Three-photon Rabi model with a Kerr term: can a converged truncation be trusted?

A doublet (σz = ±1, σ₊ = σ₋† = |↑⟩⟨↓|) couples to an untruncated oscillator a. In units of a's quantum,
H = a†a + 0.5σz + 0.00135a†²a² + 0.03(a³ + a†³)(σ₊ + σ₋).
Among the states that H connects to |1,↓⟩ (one quantum), the lowest level seems to settle when a few are kept. Is that plateau the sector's ground energy?

Bounds are rounded outwards (lower ones down, upper ones up). Gaps and percentages come from the printed numbers, and the percentage for the plateau is rounded up.

a³σ₊ annihilates |1,↓⟩, and a†³σ₊ and a†³σ₋ alternately generate |1,↓⟩, |4,↑⟩, |7,↓⟩, |10,↑⟩, |13,↓⟩, …. In this chain d(n) = ⟨n|H|n⟩ and β(n) = ⟨n−1|H|n⟩², counting sites from 0.
|6j+1,↓⟩: d(2j) = (6j+1) − 0.5 + 0.00135(6j+1)(6j) = 0.0486j² + 6.0081j + 0.5, β(2j) = 0.0009(6j+1)(6j)(6j−1).
|6j+4,↑⟩: d(2j+1) = (6j+4) + 0.5 + 0.00135(6j+4)(6j+3) = 0.0486j² + 6.0567j + 4.5162, β(2j+1) = 0.0009(6j+4)(6j+3)(6j+2).
Thus d = 0.5, 4.5162, 6.5567, 10.6215, 12.7106, 16.824, 18.9617, 23.1237, … and β = 0, 0.0216, 0.189, 0.648, 1.5444, 3.024, 5.2326, 8.316, ….

Cut after sites 1, 2, 3, 4, 6 and 8, the chain gives the upper bounds 0.49462897, 0.49458706, 0.49458661, 0.49458661, 0.49458661 and 0.49458661.

Further along, a flat wave of alternating sign has about this energy:
n | (d(n) + d(n+1))/2 | β(n+1) | β(n+2) | mean d minus both √β
2 | 8.5891 | 0.648 | 1.5444 | 6.54
4 | 14.7673 | 3.024 | 5.2326 | 10.7
10 | 33.8851 | 32.3136 | 41.958 | 21.7
20 | 67.6921 | 224.9856 | 258.687 | 36.6
40 | 142.5961 | 1674.6696 | 1800.225 | 59.2
100 | 425.6281 | 25036.0416 | 25787.079 | 107
200 | 1091.7481 | 197330.0616 | 200289.969 | 200
400 | 3152.9881 | 1566892.1016 | 1578643.749 | 645

For any weight q > 0, a link can lower the energy by at most qψ(n)² + (β/q)ψ(n−1)², by a completed square. So H ≥ diag R, with R(n) = d(n) − q(n) − β(n+1)/q(n+1) and q(0) = 0. The weights q(2j) = 0.00125(6j+1)(6j) and q(2j+1) = 0.00125(6j+4)(6j+3) give
R(2j) = 0.0486j² + 6.0081j + 0.5 − 0.00125(6j+1)(6j) − 0.72(6j+2) = 0.0036j² + 1.6806j − 0.94,
R(2j+1) = 0.0486j² + 6.0567j + 4.5162 − 0.00125(6j+4)(6j+3) − 0.72(6j+5) = 0.0036j² + 1.6842j + 0.9012.
So the lowest energy is E ≥ R(0) = −0.94.

Now keep up to 5 sites exact. Beyond site 4, R(n) ≥ R(6) = 4.1342 ≥ x = 0.49457, so there the pivots of H − x, eliminated inwards by p(n) = d(n) − x − β(n+1)/p(n+1), are at least q(n). From q(5) = 0.3, rounding down:
p(4): 12.21603 − 3.024/0.3 → 2.13603
p(3): 10.12693 − 1.5444/2.13603 → 9.4039
p(2): 6.06213 − 0.648/9.4039 → 5.99322
p(1): 4.02163 − 0.189/5.99322 → 3.99009
p(0): 0.00543 − 0.0216/3.99009 → 0.00001
All are positive, so E ≥ 0.49457. Each row below is a separate certificate, whose pivots keep more digits than the worked ones. With S = d(0) − E ≈ 0.00541:
last site kept | lower (pivots) | upper (chain cut there) | gap/S | time
1 | 0.453 | 0.495 | 7.8 | 5 ms
2 | 0.49364 | 0.49459 | 0.18 | 4 ms
3 | 0.4945849 | 0.4945867 | 3.3e-4 | 5 ms
4 | 0.494586571 | 0.494586601 | 5.5e-6 | 7 ms

So the plateau is the lowest level, to within 0.0008% of S. The last trial state peaks on site 0, |1,↓⟩, with ⟨a†a⟩ ≈ 1.00 and ⟨σz⟩ ≈ −0.997 (uncertified). The first bound is short by 26517% of S.